Ground-state phase diagram of the Ising model on the star lattice

The infinite star lattice has sites (0,−5), (−5,0), (5,0), (3,1), (1,3), (0,5), repeated with periods (4,4) and (−4,8), with metric R² = x² + xy + y². Each site has a spin σ = ±1, and H = Σ J σᵢσⱼ, counting each pair once, with couplings labelled by symmetry class.

class | R² | example | pairs per site
1 | 3 | (5,0) to (3,1) | 1
2 | 4 | (3,1) to (1,3) | 1/2
3 | 13 | (5,0) to (1,3) | 2
4 | 25 | (5,0) to (0,5) | 1

Bound the ground-state energy per site, E₀, for all real J₁, J₂, J₃ and J₄.

With spatial averages C = ⟨σᵢσⱼ⟩, the energy per site is E = J₁C₁ + (1/2)J₂C₂ + 2J₃C₃ + J₄C₄. An inequality that holds in every state of a small cluster can be averaged over all the cluster's symmetry images. That makes it a linear constraint on these moments in any configuration, periodic or not. Below, a, b, c, … are the values on a cluster's sites, in order, and brackets give the classes of their pairs.

On the triangle a (5,0), b (3,1), c (1,3) [ab in class 1; bc in 2; ac in 3], ⟨(a−b+c)²⟩ = 3 − 2C₁ − 2C₂ + 2C₃ ≥ 1, as the sum is odd, so L₁ = 1 − C₁ − C₂ + C₃ ≥ 0.
On the triangle a (5,0), b (3,1), c (0,5) [ab in 1; bc in 3; ac in 4], (a−b+c)² ≥ 1 gives L₂ = 1 − C₁ − C₃ + C₄ ≥ 0.
On the sites of L₂, (b+c−a)² ≥ 1 gives L₃ = 1 − C₁ + C₃ − C₄ ≥ 0.
On the sites of L₁, (b+c−a)² ≥ 1 gives L₄ = 1 − C₁ + C₂ − C₃ ≥ 0.
On the sites of L₁, (a+b−c)² ≥ 1 gives L₅ = 1 + C₁ − C₂ − C₃ ≥ 0.
On (4,−1), (5,0), (1,3) [ab in 1; ac, bc in 3], (a+b−c)² ≥ 1 gives L₆ = 1 + C₁ − 2C₃ ≥ 0.
On the sites of L₂, (a+b−c)² ≥ 1 gives L₇ = 1 + C₁ − C₃ − C₄ ≥ 0.
On the sites of L₂, (a+b+c)² ≥ 1 gives L₈ = 1 + C₁ + C₃ + C₄ ≥ 0.
On the sites of L₆, (a+b+c)² ≥ 1 gives L₉ = 1 + C₁ + 2C₃ ≥ 0.
On the sites of L₁, (a+b+c)² ≥ 1 gives L₁₀ = 1 + C₁ + C₂ + C₃ ≥ 0.
On (4,−1), (5,0), (3,1) [all pairs in class 1], (a+b+c)² ≥ 1 gives L₁₁ = 1 + 3C₁ ≥ 0.
On a (3,1), b (1,3), c (−4,3), d (−4,1), e (1,−4), f (3,−4) [ab, cd, ef in 2; bc, de, fa in 4], one of a = b, b ≠ c, c = d, d ≠ e, e = f, f ≠ a must fail. Their failure rates obey 3(1 − C₂)/2 + 3(1 + C₄)/2 ≥ 1, or L₁₂ = 4 − 3C₂ + 3C₄ ≥ 0.
On a (3,1), b (3,−4), c (1,−4), d (−4,1), e (−4,3), f (1,3) [bc, de, fa in 2; ab, cd, ef in 4], one of a = b, b ≠ c, c = d, d ≠ e, e = f, f ≠ a must fail. Their failure rates obey 3(1 − C₄)/2 + 3(1 + C₂)/2 ≥ 1, or L₁₃ = 4 + 3C₂ − 3C₄ ≥ 0.
On a (3,−4), b (4,−3), c (−3,−1), d (4,−1), e (5,0), f (−4,1), g (3,1), k (1,3), l (−1,4), add these lines, whose means follow the arrows:
  3(de + dg + eg) + ab + cf + kl → 12C₁
  −3(bd + gk) → −6C₂
  −(ad + gl) − 3(be + bg + dk + ek) → −14C₃
  −(ag + dl) → −2C₄
  2bk − (ac + fl) → 0, in a further class 5, with R² = 27
Over 2⁹ states the least sum is −10, so L₁₄ = 5 + 6C₁ − 3C₂ − 7C₃ − C₄ ≥ 0.
On the sites of L₁₄, add:
  3(de + dg + eg) + ab + cf + kl → 12C₁
  3(bd + gk) → 6C₂
  3(be + bg + dk + ek) + ad + gl → 14C₃
  ag + dl → 2C₄
  2bk − (ac + fl) → 0, in class 5
Over 2⁹ states the least sum is −10, so L₁₅ = 5 + 6C₁ + 3C₂ + 7C₃ + C₄ ≥ 0.
On a (1,−4), b (−1,−3), c (−3,−1), d (4,−1), e (−5,0), f (−4,1), g (3,1), k (−4,3), l (1,3), m (−3,4), o (−1,4), p (−5,5), r (0,5), add:
  2km + ab + ce + cf + dg + ef + kp + lo + lr + mp + or → 12C₁
  −(bc + fk + gl + mo) → −4C₂
  −(ac + be + bf + ck + dl + ek + fm + fp + go + gr + ko + lm + mr + op) → −14C₃
  −(af + cm + do + kl) → −4C₄
  fo − ad → 0, in class 5
Over 2¹³ states the least sum is −10, so L₁₆ = 5 + 6C₁ − 2C₂ − 7C₃ − 2C₄ ≥ 0.
On the sites of L₁₆, add:
  2km + ab + ce + cf + dg + ef + kp + lo + lr + mp + or → 12C₁
  bc + fk + gl + mo → 4C₂
  ac + be + bf + ck + dl + ek + fm + fp + go + gr + ko + lm + mr + op → 14C₃
  af + cm + do + kl → 4C₄
  fo − ad → 0, in class 5
Over 2¹³ states the least sum is −10, so L₁₇ = 5 + 6C₁ + 2C₂ + 7C₃ + 2C₄ ≥ 0.

These enclose a polytope with 20 vertices. As E is linear, its least value at a vertex bounds E₀ from below.

vertex | k with Lₖ = 0 | C₁ | C₂ | C₃ | C₄ | E
I | 1, 2, 3, 4, 5, 6, 7, 14, 16 | 1 | 1 | 1 | 1 | (2J₁ + J₂ + 4J₃ + 2J₄)/2
II | 1, 2, 3, 4, 8, 9, 10, 15, 17 | 1 | −1 | −1 | −1 | (2J₁ − J₂ − 4J₃ − 2J₄)/2
III | 1, 5, 8, 9, 11, 12 | −1/3 | 1 | −1/3 | −1/3 | (3J₂ − 2J₁ − 4J₃ − 2J₄)/6
IV | 4, 6, 7, 10, 11, 13 | −1/3 | −1 | 1/3 | 1/3 | (4J₃ + 2J₄ − 2J₁ − 3J₂)/6
V | 1, 2, 5, 12 | 1/3 | 1 | 1/3 | −1/3 | (2J₁ + 3J₂ + 4J₃ − 2J₄)/6
VI | 3, 4, 10, 13 | 1/3 | −1 | −1/3 | 1/3 | (2J₁ − 3J₂ − 4J₃ + 2J₄)/6
VII | 2, 5, 6, 8, 11, 12 | −1/3 | 1/3 | 1/3 | −1 | (J₂ + 4J₃ − 2J₁ − 6J₄)/6
VIII | 3, 7, 9, 10, 11, 13 | −1/3 | −1/3 | −1/3 | 1 | (6J₄ − 2J₁ − J₂ − 4J₃)/6
IX | 1, 3, 5, 7, 9, 11 | −1/3 | 1 | −1/3 | 1 | (3J₂ + 6J₄ − 2J₁ − 4J₃)/6
X | 2, 4, 6, 8, 10, 11 | −1/3 | −1 | 1/3 | −1 | (4J₃ − 2J₁ − 3J₂ − 6J₄)/6
XI | 1, 2, 8, 12 | 1/3 | 1/3 | −1/3 | −1 | (2J₁ + J₂ − 4J₃ − 6J₄)/6
XII | 3, 4, 7, 13 | 1/3 | −1/3 | 1/3 | 1 | (2J₁ − J₂ + 4J₃ + 6J₄)/6
XIII | 5, 6, 11, 14 | −1/3 | 1/3 | 1/3 | −1/3 | (J₂ + 4J₃ − 2J₁ − 2J₄)/6
XIV | 6, 7, 11, 16 | −1/3 | 0 | 1/3 | 1/3 | (2J₃ + J₄ − J₁)/3
XV | 8, 9, 11, 17 | −1/3 | 0 | −1/3 | −1/3 | (−J₁ − 2J₃ − J₄)/3
XVI | 9, 10, 11, 15 | −1/3 | −1/3 | −1/3 | 1/3 | (2J₄ − 2J₁ − J₂ − 4J₃)/6
XVII | 5, 7, 11, 14, 16 | −1/3 | 5/9 | 1/9 | 5/9 | (5J₂ + 4J₃ + 10J₄ − 6J₁)/18
XVIII | 8, 10, 11, 15, 17 | −1/3 | −5/9 | −1/9 | −5/9 | (−6J₁ − 5J₂ − 4J₃ − 10J₄)/18
XIX | 6, 11, 14, 16 | −1/3 | 1/6 | 1/3 | 1/6 | (J₂ + 8J₃ + 2J₄ − 4J₁)/12
XX | 9, 11, 15, 17 | −1/3 | −1/6 | −1/3 | −1/6 | (−4J₁ − J₂ − 8J₃ − 2J₄)/12

Periodic structures realize these:
I: σ = +1 everywhere.
II: σ = −1 only where x − y ≡ 2 mod 3 (6-site cell).
III: σ = +1 only where x + y ≡ 0 mod 2 (6-site cell).
IV: σ = −1 only where x + 2y ≡ 1, 2 mod 6 (6-site cell).
V: σ = −1 only where 3x − y ≡ 0, 5, 7 mod 8 (12-site cell).
VI: σ = −1 only where x − y ≡ 5, 10, 19, 22 mod 24 (12-site cell).
VII: σ = −1 only where x − y ≡ 1, 2, 3 mod 8 (12-site cell).
VIII: σ = −1 only where x + y ≡ 0, 3, 5 mod 8 (12-site cell).
IX: σ = −1 only where x ≡ 0, 5, 7 mod 12 (18-site cell).
X: σ = −1 only at (3,−4), (−1,−3), (4,−1), (5,0), (−4,1), (1,3), (−3,4), (7,5), (0,7), with periods (12,0), (0,12) (18-site cell).
XI: σ = −1 only where x − y ≡ 2, 5, 17, 19, 31, 34, 38, 46 mod 48 (24-site cell).
XII: σ = −1 only where x − y ≡ 2, 5, 7, 10, 17, 22, 38, 43 mod 48 (24-site cell).
XIII: σ = −1 only where y ≡ 0, 1, 3, 4, 7, 13 mod 16 (24-site cell).
XIV: σ = −1 only at (0,−19), (−19,0), (5,0), (7,0), (3,1), (8,1), (15,1), (1,3), (0,5), (0,7), (1,8), (1,15), with periods (4,4), (24,−24) (24-site cell).
XV: σ = −1 only at (0,−19), (0,−17), (1,−9), (−19,0), (−17,0), (19,0), (−9,1), (3,1), (8,1), (1,3), (1,8), (0,19), with periods (4,4), (24,−24) (24-site cell).
XVI: σ = −1 only where 4x − y ≡ 1, 5, 7, 11, 16, 19, 23, 28, 32, 37, 41, 44 mod 48 (24-site cell).
XVII: σ = −1 only where x + y ≡ 0, 1, 3, 5, 7, 8, 11, 16, 21 mod 24 (36-site cell).
XVIII: σ = −1 only where 7x + y ≡ 1, 2, 3, 5, 9, 10, 18, 19, 23 mod 24 (36-site cell).
XIX: σ = +1 only at (7,−7), (0,−5), (4,−3), (11,−3), (−8,−1), (−3,−1), (5,0), (7,0), (3,1), (8,1), (1,3), (8,3), (−3,4), (11,4), (0,5), (7,5), (0,7), (5,7), (1,8), (3,8), (−8,9), (−3,11), with periods (20,−16), (4,16) (48-site cell).
XX: σ = −1 only at (0,−5), (5,−5), (−9,−4), (13,−4), (−1,−3), (4,−3), (−8,−1), (9,−1), (−7,0), (7,0), (−4,1), (3,1), (−4,3), (1,3), (−3,4), (11,4), (7,5), (12,5), (5,7), (12,7), (−9,8), (1,8), (−8,9), (−1,9), with periods (20,−16), (4,16) (48-site cell).

As all 20 are realized, the bound is always exact. A realized vertex is a ground state wherever no adjacent vertex (in brackets) is lower, for example:
XVIII: 6J₁ ≥ J₂ + 8J₃ + 2J₄ (II), 4J₃ ≥ J₂ + 2J₄ (X), 5J₂ + 4J₄ ≥ 8J₃ (XV), J₂ + 8J₄ ≥ 4J₃ (XVI), 7J₂ + 14J₄ ≥ 16J₃ (XX).
XIX: 16J₁ + 5J₂ + 16J₃ + 10J₄ ≥ 0 (I), J₂ ≥ 6J₄ (XIII), 2J₄ ≥ J₂ (XIV), 7J₂ + 14J₄ ≥ 16J₃ (XVII).
XX: 16J₁ ≥ 5J₂ + 16J₃ + 10J₄ (II), J₂ ≥ 2J₄ (XV), 6J₄ ≥ J₂ (XVI), 16J₃ ≥ 7J₂ + 14J₄ (XVIII).

The last table starts from the box in which each moment has its own range, and admits the Lₖ by cluster size. It counts the region's vertices and those that a structure realizes. The searches whose results were kept took 0.9 s.

inequalities | vertices | realized | relative volume
none | 16 | 2 | 8.70
up to 3 sites | 12 | 8 | 1.02
up to 6 sites | 14 | 12 | 1.002
up to 9 sites | 18 | 16 | 1.0002
up to 13 sites | 20 | 20 | 1.0000